Randomly frozen atoms in a harmonic plaquette square lattice: the zero-point energy

Atoms of mass 1 on the infinite plaquette square lattice (disjoint 2×2 plaquettes, joined by link bonds) have one displacement x each. A site has 2 plaquette bonds and 2 link bonds. A bond costs ½K(x_i − x_j)², with K = 10 (plaquette) and 1 (link), and each site has a tether 20x². Independently, with probability 1/2, each atom is frozen in place.
Bound the quantum ground-state energy per atom, e, with ħ = 1.

Bounds and ranges, including those in percent, are rounded outwards (lower ends down, upper ends up). Gaps and other percentages come from the printed bounds.

Let ξ = 1 or 0 be the factor on an atom's inverse mass, so that ξ_k = ⟨ξᵏ⟩ = 1/2 for every k ≥ 1. With D the force-constant matrix in mass-weighted coordinates, e = ½ tr √D per atom. This is 3.910238 to 3.910239 if every ξ = 1, and 0 if every ξ = 0. It is jointly concave in the ξ's and, as a trace norm, jointly convex in their square roots. By Jensen's inequality, the uniform crystal with ξ = 1/2 gives e ≤ 2.765, and that with ξ = 1/4 = ⟨√ξ⟩² gives e ≥ 1.955. The latter is also the energy of two pure domains, up to rounding.

At most μ₀ = 1/2 mode per atom can have ω > 0. The moments μ_k = tr Dᵏ per atom are sums over closed walks on the atoms. Staying has the weight 62/m, and stepping along a bond −K/m. Using one atom j times brings a factor ξ_j:
μ₁ = 62ξ₁ = 31
μ₂ = 3844ξ₂ + 202ξ₁² = 3945/2
μ₃ = 238328ξ₃ + 37572ξ₁ξ₂ = 128557
μ₄ = 14776336ξ₄ + 3105952ξ₁ξ₃ + 1572978ξ₂² + 41604ξ₁²ξ₂ + 20402ξ₁⁴ = 68515009/8

Now 2e sums ω over the modes, and μ_k sums ω²ᵏ. By Hölder's inequality, e ≤ ½√(μ₀μ₁) ≤ 1.9686 and e ≥ ½√(μ₁³/μ₂) ≥ 1.9431. Polynomials that are nonnegative for ω ≥ 0 and have no odd power beyond ω, summed over the modes, do better:
(ω − 8)⁴(ω² + 32ω + 320) = ω⁶ − 320ω⁴ + 61440ω² − 524288ω + 1310720 ≥ 0, so 1048576e ≤ 1310720μ₀ + 61440μ₁ − 320μ₂ + μ₃, or e ≤ 1.9621.
ω(ω − 8)⁴(ω³ + 32ω² + 371.2ω + 1638.4) = ω⁸ − 268.8ω⁶ + 28672ω⁴ − 1835008ω² + 6710886.4ω ≥ 0, so 13421772.8e ≥ 1835008μ₁ − 28672μ₂ + 268.8μ₃ − μ₄, or e ≥ 1.9611.

Such polynomials with n double roots need the moments up to μ_2n, and the best roots are Gauss nodes. The moments are exact, from an expansion in the fluctuations of ξ with the listed number of terms.
n | μ_2n/μ_(2n−1) | terms | e ≥ | e ≤ | gap/upper bound | seconds from n − 1 to n
2 | 66.6 | 366 | 1.96144 | 1.96199 | 0.028% | 0.003
3 | 69.2 | 2034 | 1.961902 | 1.961914 | 0.00061% | 0.008
4 | 71.3 | 10390 | 1.961911 | 1.961913 | 0.00010% | 0.02
In all, 1.961911 ≤ e ≤ 1.961913.

The random mixture lies 0.347% to 0.348% above two pure domains. At other probabilities, with n = 6:
probability | μ₁ | μ₂ | e ≥ | e ≤ | excess over domains
0.1 | 55.8 | 3623.22 | 3.521697 | 3.521698 | 0.070% to 0.071%
0.25 | 46.5 | 2996.625 | 2.937820 | 2.937821 | 0.175% to 0.176%
0.75 | 15.5 | 973.625 | 0.982613 | 0.982614 | 0.516% to 0.518%
0.9 | 6.2 | 386.42 | 0.393439 | 0.393440 | 0.617% to 0.618%